Frustrated O(5) quantum rotors on the pyrochlore lattice

Each site of the infinite pyrochlore lattice (corner-sharing tetrahedra) has a unit vector n with 5 components, whose squared angular momentum L² has levels l(l + 3). A site has 6 neighbours.
H = ½ Σ L_i² + 20 Σ_⟨ij⟩ n_i·n_j.
Bound the ground-state energy per site, e.

Bounds are rounded outwards (lower ones down, upper ones up). Gaps come from the printed bounds.

Write the coupling as −60n·γn, where the matrix γ has −1/6 on bonds. Since (Σ n)² ≥ 0 on each tetrahedron, −1 ≤ γ ≤ 1/3, and dropping L² gives e ≥ −20. Next give each bond the share |γ_ij| of its ends' kinetic energy. Its ground state is rotation invariant, and there it is |γ_ij| times the pendulum L² − 120 cos θ, with cos θ = −n_i·n_j, which is tridiagonal on the zonal harmonics C_l, since cos θ C_l = ((l + 3)C_(l+1) + l C_(l−1))/(2l + 3). Its off-diagonal entries are negative, so putting any positive numbers in place of the C_l bounds it by the least ratio of a row's value to its C_l. Successive ratios C_l/C_(l−1) = 0.76, 0.667, 0.585, 0.515, 0.455, 0.407, 0.383, 0.459, 1, 1, … give at least −91.62. The shares add up to ½ per site, so e ≥ −45.810.

Completing a square gives L_i² ≥ div F_i − F_i² for any tangent field F_i. For a matrix B = b(γ), let F_i be the part of (Bn)_i tangent to the sphere, and s = n_i·(Bn)_i. Then L_i² ≥ 4(B_ii − s) + s² − (Bn)_i², and s² − 4s ≥ −4. What is left of H is a quadratic form in unit vectors, which its extreme eigenvalue bounds, so
e ≥ 2 tr b − 2 − ½ max(b² + 120γ),
with the trace taken per site and the maximum over −1 ≤ γ ≤ 1/3. Closed walks give tr γ² = 6/6² = 1/6, tr γ³ = −12/6³ = −1/18, tr γ⁴ = 78/6⁴, tr γ⁵ = −300/6⁵ and tr γ⁶ = 1512/6⁶, while tr γ = 0.
b = 4.35 − 8.39γ has tr b = 4.35 and b² + 120γ = 18.9225 + 47.007γ + 70.3921γ² ≤ 42.413, so e ≥ −14.507.
b = 5.74 − 11.45γ − 5.52γ² has tr b = 4.82 and b² + 120γ = 32.9476 − 11.446γ + 67.7329γ² + 126.408γ³ + 30.4704γ⁴ ≤ 41.717, so e ≥ −13.219.
b = 6.14 − 11.19γ − 9.03γ² − 4.41γ³ has tr b = 4.88 and b² + 120γ = 37.6996 − 17.4132γ + 14.3277γ² + 147.9366γ³ + 180.2367γ⁴ + 79.6446γ⁵ + 19.4481γ⁶ ≤ 41.546, so e ≥ −13.013.
The spherical model's b = √(41.32 − 120γ) has tr b ≥ 4.9158 by Gauss quadrature, so e ≥ −12.829.

From above, independent rotors with |ψ|² = exp(κ cos θ), about axes that sum to zero on each tetrahedron, have ⟨cos θ⟩ = m(κ) = I_(5/2)(κ)/I_(3/2)(κ) and energy ½κm − 20m². At κ = 11, m = 0.82727 and e ≤ −9.137. Let |ψ|² be the distribution of the directions of Gaussian vectors, each component with covariance R = (40 + 3.6 − 120γ)^(−1/2). Their correlation ρ ≤ −0.226048 across bonds gives ⟨n_i·n_j⟩ = (128/(45π))ρ ₂F₁(½, ½; 7/2; ρ²) ≤ −0.205423. The kinetic energy is ⅛ of the Fisher information under rotations, which forgetting the lengths can't raise. So it is at most (5/2)(R_ii (R⁻¹)_ii − 1) ≤ 1.87098, and e ≤ 1.87098 − 60 × 0.205423 ≤ −10.454.

The table collects the lower bounds, by the degree of b. Gaps to −10.454 are relative to the best trial state's zero-point energy, −10.454 + 20 = 9.546.
method | e ≥ | gap | seconds
single bonds | −45.810 | 370% | –
degree 1 | −14.507 | 42% | 0.007
degree 2 | −13.219 | 29% | 0.007
degree 3 | −13.013 | 27% | 0.01
degree 5 | −12.855 | 25% | 0.04
degree 8 | −12.829 | 25% | 0.2
square root | −12.829 | 25% | 0.1
So −12.829 ≤ e ≤ −10.454. Second-order perturbation theory gives −(3 × 400)/20 ≈ −60.000, below the proved floor.

With the coupling scaled, and the better lower bound's gap relative to the size of the upper bound:
factor | e ≥ (bonds) | e ≥ (square root) | e ≤ | state | gap
1/8 | −3.267 | −0.706 | −0.521 | Gaussian | 36%
1/4 | −8.51 | −2.04 | −1.57 | Gaussian | 30%
1/2 | −20.31 | −5.31 | −4.30 | Gaussian | 23%
2 | −99.39 | −29.30 | −23.88 | product | 23%
4 | −210.33 | −64.30 | −56.46 | product | 14%
16 | −899.70 | −287.22 | −271.16 | product | 5.9%